A moment bootstrap for the Hubbard model on the square lattice of columnar dimers at n = 1

Spin-½ electrons move on an infinite two-dimensional lattice with sites A and B in each cell. Each cell's bonds, with the far end's cell offset in brackets, are of three types:
  α (dimers): A–B, with t = 1
  β (between dimers): B–A(1,0), with t = 0.3
  γ (between dimers): A–A(0,1), B–B(0,1), with t = 0.3
Each site has four bonds.

  H = −Σ_bonds t T_ij + Σ_sites (U/2) q_i²,

with T_ij = Σ_σ (c†_iσ c_jσ + h.c.) and q_i = n_i − 1. Here U = 6. There is n = 1 electron per site, and e is the ground-state energy per site. Which families of operators raise the lower bound on e most?

Bounds on e are rounded outwards (lower ones down, upper ones up). Gaps and percentages come from the rounded bounds.

For any operators O_a, the matrix ⟨O_a† O_b⟩ is positive semidefinite. The expectation values (moments) of a ground state averaged over the symmetries of H, particle–hole included, obey this. So the least energy of all symmetric moments that do, and that have the given density, is a lower bound, which a sum of squares certifies. Sites are named by position, so B10 is site B of cell (1,0). The equation of motion
  [c↑(A11), H] = −0.3 [c↑(B01) + c↑(A10) + c↑(A12)] + 6(n↓(A11) − ½) c↑(A11) − c↑(B11)
suggests which O to try.

Positive density matrices on single bonds, kept throughout, give e ≥ −0.92075. At that optimum the amplitudes g = ⟨c†_i↑ c_j↑⟩ around a site have Σg² = 4 × 0.3925² ≈ 0.616, above Pauli's limit ⟨n↑⟩(1 − ⟨n↑⟩) = 0.500 × 0.500 ≈ 0.250. Operators are taken from windows: those of radius 0 to 4, counted in bonds, around the site A00 hold 1, 5, 13, 25 and 41 sites. Taking as O every c_i and c†_i in the largest window gives −0.65796. That optimum has Σg² = 2 × 0.2108² + 2 × 0.2081² ≈ 0.175. The site is empty, spin up, spin down or doubly occupied with probabilities 0.023, 0.477, 0.477 and 0.023, for which Cauchy–Schwarz allows 0.477(√0.023 + √0.023)² ≈ 0.044, so no state has these moments. Adding b_iσ = (2n_i,−σ − 1)c_iσ gives −0.35835. With windows of radius 0, 1, 2, 3 and 4 this bound is −0.92075, −0.37617, −0.35936, −0.35843 and −0.35835.

Upper bounds come from trial states. Uncorrelated sites, filled at random so as to minimize just the on-site terms, have energy 0. A Hartree–Fock state in a doubled cell (local spins up to 0.47, hardly any net spin) gives e ≤ −0.20726. Separate strips holding 5/6 of the bonds, in matrix-product states of bond dimension 120, give e ≤ −0.31680. A gap is the distance from a lower bound to −0.31680, relative to the energy 0.31680 gained over the uncorrelated sites.

Each round now tries every remaining family and keeps the best. One-site operators fill the window of radius 2, and the others that of radius 1, which has 4 bonds. Here a pair i, j is a bond; a triple i, j, k is any three connected sites; l is two bonds from i; S is the spin. Adjoints and all spin components are included. The 3-site ρ is the density matrix of the sites A00 B00 A01, A00 B00 A10, B00 B01 A10 and A00 A01 A02. A ground state also has ⟨[H, O]⟩ = 0, which is tried for number-conserving O of low degree whose equation needs no new moments. Each entry is the rise of the rounded lower bound, in percent of the distance 0.04155 from −0.35835 to the upper bound, and 0 stands for anything under 0.05.
family | new moments at first | round 1 | round 2 | round 3 | round 4 | round 5 | round 6
{n_i, n_i², S_i, c†_i c_j} | 81 | 0 | 2.0 | 0 | 0 | 0 | 0
{c_i c_i, c_i c_j} | 25 | 0 | 0 | 0 | 0 | 0 | 0
q_i c_j | 112 | 15.0 | 0.8 | 0.4 | 0.3 | 0.4 | 0.3
S_i c_j | 112 | 65.4 | kept | kept | kept | kept | kept
c†_i c_j c_j | 109 | 3.1 | 0.5 | 0.3 | 0.5 | 0.6 | kept
S_i S_j | 8 | 0 | 0 | 0 | 0 | 0 | 0
S_i b_j | 112 | 47.9 | 6.8 | 4.9 | kept | kept | kept
c†_i c_j c_k | 727 | 9.9 | 4.8 | 1.2 | 0.8 | 0.6 | 1.4
q_i q_j c_k | 452 | 0 | 0 | 0 | 0.1 | 0.1 | 0.1
S_i c_l | 172 | 32.2 | 10.7 | kept | kept | kept | kept
3-site ρ | 140 | 2.9 | 5.3 | 0.3 | 1.0 | kept | kept
⟨[H, O]⟩ = 0 | 0 | 0 | 1.1 | 1.4 | 0.5 | 0.4 | 0.4
Once S_i c_j is in, the gain from {n_i, n_i², S_i, c†_i c_j} grows from 0% to 2.0%. Most of what S_i b_j offered in round 1 is also supplied by S_i c_j. Most of what S_i c_l offered in round 1 is also supplied by S_i c_j.

In the ladder each row adds to those above it. The last columns are some uncertified means at one optimum. Sums and limits use their unrounded values.
added | moments | largest matrix | seconds for this solve alone | lower bound | gap | q_i² | T_ij on α | T_ij on γ | S_i·S_j on β | S_i·S_j on γ | Σg² | its Cauchy–Schwarz limit
bonds only | 19 | 4 | <0.1 | −0.92075 | 191% | 0.190 | 1.570 | 1.570 | −0.607 | −0.607 | 0.616 | 0.154
c_i | 46 | 41 | <0.1 | −0.65796 | 108% | 0.047 | 0.843 | 0.832 | −0.715 | −0.711 | 0.175 | 0.044
b_i | 117 | 82 | 0.1 | −0.35835 | 13% | 0.089 | 1.028 | 0.232 | −0.321 | −0.303 | 0.078 | 0.081
S_i c_j | 229 | 90 | 0.2 | −0.33118 | 4.5% | 0.089 | 1.057 | 0.137 | −0.125 | −0.114 | 0.075 | 0.081
S_i c_l | 409 | 102 | 0.3 | −0.32675 | 3.1% | 0.089 | 1.069 | 0.109 | −0.073 | −0.047 | 0.075 | 0.081
S_i b_j | 534 | 110 | 0.5 | −0.32473 | 2.5% | 0.089 | 1.073 | 0.102 | −0.070 | −0.053 | 0.075 | 0.081
3-site ρ | 623 | 110 | 0.6 | −0.32431 | 2.4% | 0.088 | 1.074 | 0.099 | −0.065 | −0.051 | 0.075 | 0.081
c†_i c_j c_j | 725 | 118 | 0.8 | −0.32406 | 2.3% | 0.088 | 1.073 | 0.099 | −0.064 | −0.051 | 0.075 | 0.081
c†_i c_j c_k | 1462 | 154 | 3 | −0.32349 | 2.1% | 0.088 | 1.071 | 0.096 | −0.061 | −0.050 | 0.074 | 0.080
all the others at once | 2116 | 180 | 10 | −0.32272 | 1.9% | 0.088 | 1.078 | 0.090 | −0.052 | −0.044 | 0.075 | 0.080
A spin with four neighbours has Σ_j S_i·S_j ≥ −1.5. In the row 'b_i', a site holds a spin with probability 0.911, which allows −1.367, yet the sum is −1.577. The later rows respect this to 0.01.

From the bound −0.32349 after round 6, leaving out c_i costs 0.02348; b_i costs 0.00413; S_i c_j costs 0.00308; S_i b_j costs 0.00212; S_i c_l costs 0.00065; c†_i c_j c_j costs 0.00057; c†_i c_j c_k costs 0.00057; 3-site ρ costs 0.00021.

The gap 0.00592 of the best bound splits among the terms of H by the difference of their uncertified means:
term | coefficient per site | mean in the bound | in the best trial state | part of the gap
q_i² | 3 | 0.08803 | 0.08668 | −0.0041
T_ij on α bonds | −0.5 | 1.07766 | 1.09484 | −0.0086
T_ij on β bonds | −0.15 | 0.14005 | 0.10684 | 0.0050
T_ij on γ bonds | −0.3 | 0.08993 | 0.04467 | 0.0136

Result: −0.32272 ≤ e ≤ −0.31680, a gap of 1.9%. The best mean-field energy found, −0.20726, is too high by 0.10954 to 0.11546.